The best shape of cluster for the Hubbard model on the diamond-decorated square lattice at n = 1

Spin-½ electrons move on an infinite two-dimensional lattice with sites A, B, C, D and E in each cell. Each cell's bonds, with the far end's cell offset in brackets, are A–B, A–C, A–D, A–E, B–A(1,0), C–A(1,0), D–A(0,1), E–A(0,1). Coordination numbers are 8 for A, and 2 for B, C, D and E.

  H = −Σ_bonds t T_ij + Σ_sites (U/2) q_i²,

with T_ij = Σ_σ (c†_iσ c_jσ + h.c.) and q_i = n_i − 1. Here t = 1 and U = 8. There is n = 1 electron per site, and e is the ground-state energy per site.

Which of these clusters of five sites gives the highest lower bound on e? Sites are named by position, so B10 is site B of cell (1,0).
  (a) A00 B00 D00 A01 A10
  (b) A00 B00 D00 A01 B01
  (c) A00 B00 C00 D00 A01
  (d) A00 B00 C00 D00 E00
  (e) A00 B00 C00 D00 A10

Bounds are rounded outwards (lower ones down, upper ones up), and a tiny safety margin can shift even round values. Gaps come from the printed numbers.

Averaging a ground state over the lattice's symmetries keeps its energy and gives equivalent terms equal means. The equivalent sites are B ~ C ~ D ~ E. So if a cluster operator h has the same total coefficient, for each type of term, as one cell of H, then 5e = ⟨h⟩, which is at least the lowest level λ of h over all sectors of particle number and Sᶻ. Particle–hole symmetry makes a chemical potential unnecessary. A cluster's means refer to the lowest state of h, or to a mixture if there are several. A cell has eight bonds, so with the sites numbered as listed, equal weights are:
cluster | bonds | shape | weight of a bond | of a site (A, B)
(a) | 12 13 25 34 | path | 2 | 1/3, 2
(b) | 12 13 34 45 | path | 2 | 1/2, 4/3
(c) | 12 13 14 45 | tree | 2 | 1/2, 4/3
(d) | 12 13 14 15 | star | 2 | 1, 1
(e) | 12 13 14 25 35 | 4-ring, one dangling site | 8/5 | 1/2, 4/3

Upper bounds come from trial states. Uncorrelated sites, filled at random so as to minimize just the on-site terms, have energy 0. A Hartree–Fock state (local spins up to 0.47, a net spin of 0.30 per site) gives e ≤ −0.3710. Separate strips holding 7/8 of the bonds, in matrix-product states of bond dimension 120, give e ≤ −0.3597. A gap is the distance from a lower bound to −0.3710, relative to the energy 0.3710 gained over the uncorrelated sites.

N lists the particle numbers in one optimal mixture, with uncertified probabilities.
cluster | equal weights | optimized weights | gap | N | seconds
(a) | −0.9167 | −0.8551 | 130% | 5 | <0.1
(b) | −1.0189 | −0.8880 | 139% | 5 | <0.1
(c) | −0.9886 | −0.8090 | 118% | 4 (0.05), 5 (0.90), 6 (0.05) | 0.1
(d) | −0.8001 | −0.8001 | 116% | 5 | <0.1
(e) | −0.7637 | −0.6829 | 84% | 5 | <0.1

Cluster (e) is best either way. Here a cluster with more bonds always gives the better optimized bound. Reweighting helps (c) most, by 0.1796.

The weights of (b) round to
  h = −1.44(T_12 + T_45)/2 − 6.56(T_13 + T_34)/2 + 4(q_1² + q_4²)/2 + 0.89(q_2² + q_5²)/2 + 15.11 q_3².
With 0, 1, 2, … electrons the lowest levels are about 20.00, 3.41, −1.49, −3.23, −4.13, −4.440, −4.13, −3.23, −1.49, 3.41, 20.00. The proved minimum gives e ≥ −4.4399/5 ≥ −0.8880.

For (e), h is the sum over rows of the coefficient times the average of the operators.
operators | equal share | mean at equal shares (uncertified) | optimized coefficient, rounded
T_ij, total −8:
  T_12, T_13 | 2/5 | 0.60 | −4.23
  T_14 | 1/5 | 1.08 | −0.68
  T_25, T_35 | 2/5 | 0.86 | −3.09
q_i² on A, total 4:
  q_1² | 1/2 | 0.20 | 3.73
  q_5² | 1/2 | 0.17 | 0.27
q_i² on B, C, D and E, total 16:
  q_2², q_3² | 2/3 | 0.12 | 15.7
  q_4² | 1/3 | 0.10 | 0.3
The levels are about 20.00, 10.17, 1.65, −2.25, −3.08, −3.414, −3.08, −2.25, 1.65, 10.17, 20.00. The proved minimum gives e ≥ −3.4144/5 ≥ −0.6829. Equal weights let ⟨T_14⟩ exceed ⟨T_12⟩ by 0.48, and the optimum brings both to about 0.73.

The gap 0.3119 of (e) splits among the terms of H by the difference of their uncertified means:
term | coefficient per site | mean in the bound | in the best trial state | part of the gap
T_ij | −1.6 | 0.7299 | 0.4302 | 0.480
q_i² on A | 0.8 | 0.1644 | 0.1899 | 0.020
q_i² on B, C, D and E | 3.2 | 0.1104 | 0.0517 | −0.188

Two shapes can share H, each adding its own λ. Pairing (e) with (d) gives −0.6816, and pairing it with (a), (b) or (c) gains nothing at this precision.

Result: −0.6816 ≤ e ≤ −0.3710, a gap of 84%. The lower bound comes from pairing (e) with (d), by a separate certificate that is not shown.

With U set to zero, the optimized bounds become (a) −2.1334, (b) −2.1334, (c) −1.8476, (d) −1.6001 and (e) −1.6001, so now (d) and (e) tie for best.